Three-index conditions on a few orbitals: singlet ozone (O₃) with O1–O2 at 1.8 Å, (6e, 5o)

The model geometry, chosen for the singlet, is C2v, with these bond lengths in Å: O1–O2, O2–O3 1.23. Angle: O1–O2–O3 119°. From there O1–O2 is set to 1.8 Å, the pieces moving rigidly. H is the Coulomb Hamiltonian of 6 electrons in the 5 natural orbitals of a ¹A′ CASSCF/def2-SVP solution, with 9 inner orbitals (9 a′) kept full. This finite model is defined by its integrals in double precision, and its lower bounds say nothing about the continuum.

Orbitals (Cs labels; main atomic weights):
1 (a″): π(O2–O3); O2 2p 77%, O3 2p 21%
2 (a′): σ(O1–O2); O1 2p 47%, O2 2p 43%
3 (a″): mixed π; O1 2p 57%, O3 2p 38%
4 (a″): π*(O–O); O1 2p 42%, O3 2p 41%
5 (a′): σ*(O1–O2); O1 2p 50%, O2 2p 38%

The determinant Φ with occupations |22200⟩ lies at −223.8390 hartree. E is H's lowest singlet eigenvalue, in millihartree (mEh) from there, and −E will be called the correlation energy. On which orbitals must T1 and T2′ be imposed to mend the DQG lower bound?

Energy bounds are rounded outwards (lower ones down, upper ones up). The gaps and percentages that follow come from the printed numbers.

⟨H⟩ is linear in the one- and two-electron density matrices (the moments), so its minimum under conditions that every state obeys is a lower bound, here certified in interval arithmetic. The minimizing moments are called the optimum. With annihilators a, occupations n = a†a and their total N, ⟨B†B⟩ ≥ 0 for any linear combination B of monomials aa (D), a†a† (Q) or a†a (G). For aaa (T1) or a†aa (T2), the three-electron terms cancel in ⟨B†B + BB†⟩ ≥ 0. T2′ is ⟨B†B + CC†⟩ ≥ 0, where C is of type a†aa and B adds single annihilators to it. The moments are spin-invariant, and obey the sum rules ⟨X(N − 6)⟩ = ⟨XS_z⟩ = 0 for X = 1 or a†a.

Full CI (28 ¹A′ functions) gives a state Ψ with the leading weights |22200⟩ 0.534, |22020⟩ 0.243, |21111⟩ 0.071, |20202⟩ 0.071, |20022⟩ 0.061, |11211⟩ 0.0049 and occupations 1.986, 1.645, 1.304, 0.707, 0.358. With such a weight, Φ may lie well above the Hartree–Fock determinant, which would make relative gaps look smaller. Ψ proves E ≤ −336.146 and is numerically exact, so a lower bound's gap to that is its own slack. DQG gives E ≥ −346.23 in 0.05 s, a gap of 10.084 mEh, or 3.0% of the correlation energy.

Restricted to k orbitals, T1 and T2′ are matrices with one row for each operator, or k(2k² − k + 1) spin-adapted rows. The DQG optimum, with (uncertified) occupations 1.957, 1.668, 1.369, 0.635, 0.371, violates them by over 10⁻⁵ on 2 of the 10 pairs, 9 of the 10 triples and 5 of the 5 quadruples of orbitals. An eigenvalue is the least value of a condition's mean square over B with coefficients of norm 1. Each line below adds the conditions on one of the most violated sets to DQG, or on all sets of a size at once, as separate matrices.
orbitals | rows | lowest eigenvalue | E ≥ | DQG gap closed
{2,4} | 14 | −0.0047 | −346.22 | 0.1%
{2,5} | 14 | −0.00013 | −346.23 | 0%
{2,3,4} | 48 | −0.039 | −344.63 | 16%
{3,4,5} | 48 | −0.021 | −344.92 | 13%
{2,3,5} | 48 | −0.020 | −345.67 | 5.6%
{2,3,4,5} | 116 | −0.066 | −340.74 | 54%
{1,2,3,4} | 116 | −0.045 | −343.17 | 30%
{1,2,3,5} | 116 | −0.030 | −344.59 | 16%
{1,2,4,5} | 116 | −0.025 | −345.00 | 12%
all pairs | 140 | – | −346.21 | 0.2%
all triples | 480 | – | −343.64 | 26%
all quadruples | 580 | – | −339.41 | 68%

Now grow the best of those quadruples, 2 [σ(O1–O2)], 3 [mixed π], 4 [π*(O–O)] and 5 [σ*(O1–O2)], by adding each time the orbital that exposes the lowest eigenvalue. The DQG optimum violates T1 on the set. Take B₁ = a₅↓a₅↑a₃↑ and B₂ = a₅↑a₄↓a₂↑ (braces are anticommutators).
rounded mean of | Ψ | DQG
{B₁†, B₁} = n₃↑n₅↑n₅↓ + (1−n₃↑)(1−n₅↑)(1−n₅↓) = 1 − n₃↑ − n₅↑ − n₅↓ + n₃↑n₅↑ + n₃↑n₅↓ + n₅↑n₅↓ | 0.318 | 0.321
{B₂†, B₂} = n₂↑n₄↓n₅↑ + (1−n₂↑)(1−n₄↓)(1−n₅↑) | 0.043 | 0.016
{B₁†, B₂} = −[n₅↑ + (1−n₅↑)]a†₃↑a†₅↓a₄↓a₂↑ = −a†₃↑a†₅↓a₄↓a₂↑ | 0.110 | 0.107
In the last column the cross term's size exceeds the Cauchy–Schwarz limit √(0.321×0.016) = 0.072. For B = B₁ − 3B₂, ⟨B†B + BB†⟩ = 0.321 + 9×0.016 − 6×0.107 = −0.177, against 0.045 in Ψ.
The DQG optimum violates T2′ on the set. Take B₁ = a†₄↓a₅↑a₃↓ and B₂ = a†₄↓a₄↑a₂↓.
rounded mean of | Ψ | DQG
{B₁†, B₁} = n₃↓(1−n₄↓)n₅↑ + (1−n₃↓)n₄↓(1−n₅↑) = n₄↓ − n₃↓n₄↓ + n₃↓n₅↑ − n₄↓n₅↑ | 0.321 | 0.325
{B₂†, B₂} = n₂↓n₄↑(1−n₄↓) + (1−n₂↓)(1−n₄↑)n₄↓ | 0.048 | 0.018
{B₁†, B₂} = [(1−n₄↓) + n₄↓]a†₃↓a†₅↑a₄↑a₂↓ = a†₃↓a†₅↑a₄↑a₂↓ | −0.110 | −0.107
In the last column the cross term's size exceeds the Cauchy–Schwarz limit √(0.325×0.018) = 0.076. For B = B₁ + 3B₂, ⟨B†B + BB†⟩ = 0.325 + 9×0.018 − 6×0.107 = −0.155, against 0.093 in Ψ. With 116 rows on {2,3,4,5} (0.1 s), E ≥ −340.74: 54% of the DQG gap is closed.

Orbital 1 [π(O2–O3)] comes last. The previous optimum violates T1 on the enlarged set. Take B₁ = a₃↓a₃↑a₁↑, B₂ = a₄↓a₄↑a₁↑, B₃ = a₄↓a₃↑a₁↑ and B₄ = a₄↑a₃↓a₁↑.
rounded mean of | Ψ | optimum
{B₁†, B₁} = n₁↑n₃↑n₃↓ + (1−n₁↑)(1−n₃↑)(1−n₃↓) = 1 − n₁↑ − n₃↑ − n₃↓ + n₁↑n₃↑ + n₁↑n₃↓ + n₃↑n₃↓ | 0.6080 | 0.6292
{B₂†, B₂} = n₁↑n₄↑n₄↓ + (1−n₁↑)(1−n₄↑)(1−n₄↓) | 0.3094 | 0.2710
{B₃†, B₃} = n₁↑n₃↑n₄↓ + (1−n₁↑)(1−n₃↑)(1−n₄↓) | 0.0194 | 0.0199
{B₄†, B₄} = n₁↑n₃↓n₄↑ + (1−n₁↑)(1−n₃↓)(1−n₄↑) | 0.0184 | 0.0187
{B₁†, B₂} = [n₁↑ + (1−n₁↑)]a†₃↑a†₃↓a₄↓a₄↑ = a†₃↑a†₃↓a₄↓a₄↑ | −0.4250 | −0.4061
{B₁†, B₃} = [n₁↑n₃↑ − (1−n₁↑)(1−n₃↑)]a†₃↓a₄↓ = −(1 − n₁↑ − n₃↑)a†₃↓a₄↓ | 0.0268 | 0.0099
{B₁†, B₄} = −[n₁↑n₃↓ − (1−n₁↑)(1−n₃↓)]a†₃↑a₄↑ = (1 − n₁↑ − n₃↓)a†₃↑a₄↑ | −0.0253 | −0.0070
{B₂†, B₃} = [n₁↑n₄↓ − (1−n₁↑)(1−n₄↓)]a†₄↑a₃↑ = −(1 − n₁↑ − n₄↓)a†₄↑a₃↑ | −0.0270 | −0.0221
{B₂†, B₄} = −[n₁↑n₄↑ − (1−n₁↑)(1−n₄↑)]a†₄↓a₃↓ = (1 − n₁↑ − n₄↑)a†₄↓a₃↓ | 0.0254 | 0.0193
{B₃†, B₄} = [n₁↑ + (1−n₁↑)]a†₃↑a†₄↓a₄↑a₃↓ = a†₃↑a†₄↓a₄↑a₃↓ | 0.0045 | 0.0003
For B = 2B₁ + 3B₂ + 2B₃ − 2B₄, the last column gives ⟨B†B + BB†⟩ = 4×0.6292 + 9×0.2710 + 4×0.0199 + 4×0.0187 − 12×0.4061 + 8×0.0099 + 8×0.0070 − 12×0.0221 − 12×0.0193 − 8×0.0003 = −0.1270, against 0.0198 in Ψ.
The previous optimum violates T2′ on the enlarged set. Take B₁ = a†₁↓a₄↑a₂↑, B₂ = a†₃↓a₅↑a₁↑, B₃ = a†₁↓a₅↑a₁↑ and B₄ = a†₁↓a₂↑a₁↑, with {B₁†, B₂} = 0.
rounded mean of | Ψ | optimum
{B₁†, B₁} = (1−n₁↓)n₂↑n₄↑ + n₁↓(1−n₂↑)(1−n₄↑) = n₁↓ − n₁↓n₂↑ − n₁↓n₄↑ + n₂↑n₄↑ | 0.0888 | 0.1104
{B₂†, B₂} = n₁↑(1−n₃↓)n₅↑ + (1−n₁↑)n₃↓(1−n₅↑) | 0.0826 | 0.0717
{B₃†, B₃} = n₁↑(1−n₁↓)n₅↑ + (1−n₁↑)n₁↓(1−n₅↑) | 0.0051 | 0.0098
{B₄†, B₄} = n₁↑(1−n₁↓)n₂↑ + (1−n₁↑)n₁↓(1−n₂↑) | 0.0034 | 0.0071
{B₁†, B₃} = [(1−n₁↓) + n₁↓]a†₂↑a†₄↑a₅↑a₁↑ = a†₂↑a†₄↑a₅↑a₁↑ | 0.0089 | 0.0144
{B₁†, B₄} = −[(1−n₁↓)n₂↑ − n₁↓(1−n₂↑)]a†₄↑a₁↑ = (n₁↓ − n₂↑)a†₄↑a₁↑ | −0.0015 | 0.0060
{B₂†, B₃} = −[n₁↑n₅↑ − (1−n₁↑)(1−n₅↑)]a†₁↓a₃↓ = (1 − n₁↑ − n₅↑)a†₁↓a₃↓ | −0.0124 | −0.0250
{B₂†, B₄} = [n₁↑ + (1−n₁↑)]a†₁↓a†₅↑a₃↓a₂↑ = a†₁↓a†₅↑a₃↓a₂↑ | −0.0053 | −0.0094
{B₃†, B₄} = [n₁↑(1−n₁↓) − (1−n₁↑)n₁↓]a†₅↑a₂↑ = (n₁↑ − n₁↓)a†₅↑a₂↑ | −0.0001 | −0.0002
For B = B₁ − 2B₂ − 5B₃ − 3B₄, the last column gives ⟨B†B + BB†⟩ = 0.1104 + 4×0.0717 + 25×0.0098 + 9×0.0071 − 10×0.0144 − 6×0.0060 − 20×0.0250 − 12×0.0094 − 30×0.0002 = −0.0927, against 0.1827 in Ψ. With 230 rows on {1,2,3,4,5} (0.2 s), E ≥ −337.133: 90% of the DQG gap is closed, and 0.987 mEh (0.29% of the correlation energy) is left.

Leaving one orbital out loses part of the full gain, from DQG to T1 and T2′ on all orbitals:
orbital | occupation in Ψ | E ≥ | share of the full gain lost
1 [π(O2–O3)] | 1.986 | −340.74 | 40%
2 [σ(O1–O2)] | 1.645 | −343.18 | 66%
3 [mixed π] | 1.304 | −345.00 | 86%
4 [π*(O–O)] | 0.707 | −344.59 | 82%
5 [σ*(O1–O2)] | 0.358 | −343.17 | 66%

So 4 of the 5 orbitals, with 50% of the rows, bring 60% of what all 5 gain.